Stark shift of 1,1,2,2-tetrachlorodisilane at 1 kV/cm

Treat 1,1,2,2-tetrachlorodisilane (SMILES Cl[SiH](Cl)[SiH](Cl)Cl), with the dihedral H–Si–Si–H near 65°, as a rigid rotor with principal axes a, b and c, ignoring nuclear spin and any torsion or inversion (whose tunnelling can average away a component of a real dipole). Its calculated dipole (B3LYP/def2-SVPD) is 1.61 D along the c axis. With no angular momentum about the field, a state is a function of the field's direction n = (x, y, z) in the frame (a, b, c). In GHz, with its rounded rotational constants, a coupling of 0.5034 per D·kV/cm and L = −i n×∇ on the unit sphere,

H = 1.21 L_x² + 0.657 L_y² + 0.573 L_z² − 0.81z.

Bound its lowest eigenvalue E, and how well 1 kV/cm orients the dipole. All claims are about this model, not about experiment.

Bounds, including derived ones and any figure marked "at least", are rounded outwards (lower ones down, upper ones up). Gaps and percentages come from the printed bounds.

The field term alone gives E ≥ −0.81. To use the kinetic energy, take Barta's bound E ≥ min Hψ/ψ with ψ = exp(k·n). The linear part of this local energy is (1.867k_z − 0.81)z, when k_x = k_y = 0, and the rest is −1.21(n×k)_x² − 0.657(n×k)_y² − 0.573(n×k)_z². Cancelling the linear part, with k ≈ (0, 0, 0.434), proves E ≥ −0.228. The better choice k = (0, 0, 0.37) has

Hψ/ψ ≈ −0.11921z − 0.08994x² − 0.16565y².

Add 0.1657(x² + y² + z² − 1), which is zero, and complete the squares:

0.07576x² + 5.1×10⁻⁵ y² + 0.1657(z − 0.3597)² − 0.18714.

Done in exact fractions, this gives E ≥ −0.1872.

From above, k = (0, 0, 0.41) has |⟨n⟩| = coth 2|k| − 1/(2|k|) = 0.2618159, with |k| = 0.4100000, and energy (0.2618159/0.4100000)(0.9335·0.41² − 0.81·0.41). Hence E ≤ −0.11186.

For a convergent ladder, keep the spherical harmonics up to J, and within the rest replace the field term by its minimum, −0.81. That lowers H and leaves only shell J + 1 coupled; higher shells lie above 0.573(J + 2)(J + 3) − 0.81. At J = 0 the coupled levels solve E = −0.81²/[3(1.0570 − E)], the rest of shell 1 lies at 0.4200 and 0.9730, and the bound is the least of all these.

J | lower | Ritz (upper) | gap/|E| | time
0 | −0.18 | 0 | 160% | 6 ms
1 | −0.1127 | −0.1105 | 2.0% | 4 ms
2 | −0.1123050 | −0.1122990 | 0.0053% | 6 ms
3 | −0.11230445 | −0.11230443 | 1.8×10⁻⁵% | 6 ms

So the exponentials miss E by 67% from below and 0.40% from above, and the ladder passes them at J = 0 and J = 2. Second-order perturbation theory, −(0.81²/1.867)/3 = −0.11714, is too low by at least 0.0048. Harmonic libration about the field, with quanta 1.032 and 1.400, gives half their sum less 0.81, or 0.406, too high by at least 0.51.

E is concave in the field, and its slope against the relative field is −0.81⟨cos⟩, for the angle between dipole and field. At 0.99 and 1.01 kV/cm it is at least −0.110156 and −0.114472, against at most −0.112304 midway. So (−0.110156 + 0.112304)/0.01 ≤ 0.81⟨cos⟩ ≤ (−0.112304 + 0.114472)/0.01, and for 1,1,2,2-tetrachlorodisilane ⟨cos⟩ lies in [0.2651, 0.2677]. The next eigenvalue of this H, 1.23 above E without a field, lies in [1.189029, 1.189030] by the last row's matrices, which is 1.30133 to 1.30134 above it.

Gaps and ratios use the printed bounds unless stated. Intermediate decimals and uncertified values are each rounded from full precision. The comparisons with E use the table's best bounds, which are tighter than the worked exponentials'.